The Hartree–Fock weight in the tetracene radical cation, from energy moments

The tetracene radical cation, C₁₈H₁₂⁺, has the SMILES c1ccc2cc3cc4ccccc4cc3cc2c1 when neutral, whose order numbers its heavy atoms. It is held planar, with these (y, z) in Å and their images under y → −y and z → −z: C1 (−0.71, −4.89), C3 (1.41, −3.70), C4 (0.72, −2.46), C5 (1.41, −1.23), C6 (0.73, 0). Hydrogens lie on the outer bisectors, with C–H = 1.09 Å. Ĥ is the Coulomb Hamiltonian of 5 of its 17 valence π electrons (114 electrons in all are frozen) in 12 orbitals: π₇² π₈² π₉¹ of Hartree–Fock (ROHF) in 6-31G, and the 9 virtual π combinations closest to the STO-3G space. Its rounded integrals define a finite-basis problem, not the continuum one. Energies are in mEh, with totals counted from E(ROHF) = −688.180 Eh. The spin-averaged Fock levels are π₇ −452, π₈ −441, π₉ −286, π₁₀ −48, π₁₁ 50 (12% each on C15 and C6), π₁₂ 56, π₁₃ 129, π₁₄ 146, π₁₅ 172, π₁₆ 249 (13% each on C15 and C6), π₁₇ 333 and π₁₈ 377 (10% each on C15 and C6). Percentages are uncertified weights of orbitals on atoms and, below, of vectors in excitations i → a of the ROHF determinant (only the largest are listed).

ψ is the lowest of 2145 ²Au states (in D₂h), with energy E₀. Bound w = |⟨Φ|ψ⟩|², for the ROHF determinant Φ, from its Lanczos coefficients a_k (diagonal) and b_k, which encode its energy moments, and a sharp floor under the second level. Bounds are rounded outwards. Widths are taken from the printed bounds; other table entries, intermediate steps and diagnostics use unrounded values.

As exceptions, (V/D)², the share of the variance and the share of the slack come from the printed numbers.

The second ²Au level (28% π₇ π₈ → π₉ π₁₀), rounded down, is β = 271. A verified Cholesky factorization of Ĥ − β plus a rank-one term proves that only ψ lies below it (this step needs the whole matrix, and is not timed below). So w is Φ's whole weight below 271. These are the heaviest excitations in ψ, each with the norm V and mean energy D of its part of ĤΦ, and the first-order weight (V/D)² (all uncertified):
excitation | coupling V | energy D | (V/D)² | weight in ψ
π₇ π₉ → π₁₀ π₁₁ | 44 | 547 | 0.0065 | 0.0051
π₇ π₈ → π₉ π₁₀ | 31 | 387 | 0.0064 | 0.0042
π₇ π₈ → π₁₁ π₁₂ | 51 | 747 | 0.0047 | 0.0037
π₈ → π₁₁ | 28 | 375 | 0.0056 | 0.0036
π₈ π₉ → π₁₀ π₁₂ | 30 | 551 | 0.0030 | 0.0025

Their V² make up 31% of the variance, b₁² = 151.56². With a₁ = 0, Cantelli's inequality gives w ≥ 271²/(271² + 151.56²) ≈ 0.761. Next, a₂ = 964.12, so the Ritz values are 482.06 ∓ √(482.06² + 151.56²) = −23.26 and 987.38. As E₀ is below the first, averaging (Ĥ − 987.38)² in Φ gives w ≤ (151.56² + 987.38²)/1010.64² ≈ 0.977 (Gauss). For the other side, the pivots of the Lanczos matrix minus β start from d₁ = −271, with d₂ = 964.12 − 271 + 151.56²/271 = 777.9. Closing the chain with a* = β + b₂²/d₂ = 271 + 386.07²/777.9 = 462.6 makes β an eigenvalue, with the levels −33, 271 and 1188.7 (Gauss–Radau) and the lowest eigenvector (1, −0.2176, 0.1695). No spectrum with these moments has less weight below β (Chebyshev–Markov–Stieltjes), so w ≥ 1/(1 + 0.2176² + 0.1695²) ≈ 0.929.

Repeating this for 8 steps (18 ms to find a_k and b_k), the lowest levels also enclose E₀ (Lehmann, Ritz). The last column uses the uncertified w = 0.96410:
k | a_k | b_k | d_k | a* | E₀ ≥ | E₀ ≤ | w ≥ | w ≤ | width/(1 − w)
1 | 0 | 152 | −271 | 186 | −84.8 | 0 | 0.761 | 1 | 6.7
2 | 964 | 386 | 778 | 463 | −33.0 | −23.2 | 0.929 | 0.977 | 1.3
3 | 1282 | 589 | 819 | 694 | −28.3 | −26.2 | 0.954 | 0.969 | 0.42
4 | 1736 | 729 | 1042 | 780 | −27.29 | −26.80 | 0.9617 | 0.9658 | 0.11
5 | 1662 | 720 | 881 | 859 | −27.10 | −26.96 | 0.9634 | 0.9647 | 0.036
6 | 1786 | 826 | 927 | 1008 | −27.051 | −27.011 | 0.96387 | 0.96433 | 0.013
7 | 2023 | 874 | 1016 | 1023 | −27.038 | −27.025 | 0.96403 | 0.96419 | 0.0045
8 | 1901 | 838 | 878 | 1070 | −27.0336 | −27.0298 | 0.964078 | 0.964135 | 0.0016

At k = 3, 67% of the slack is in the lower bound, whose spectrum puts 0.024 at 271. The true second level has 2.4×10⁻⁶, and the heaviest excited levels have 0.0019 at 366 (35% π₈ → π₁₁), 0.0027 at 534 (20% π₇² → π₁₀²) and 0.0023 at 625 (21% π₇² → π₁₁²), uncertified. Lowering β to 122 or 33 would leave w ≥ 0.925 or 0.780. Knowing E₀ = −27.03 would give Eckart's w ≥ 271/298.03 ≈ 0.909, and Gordon's w ≤ 1/(1 + (27.03/151.56)²) ≈ 0.970, and then [0.9577, 0.9652] at k = 2, [0.9628, 0.9645] at k = 3 and [0.96380, 0.96420] at k = 4.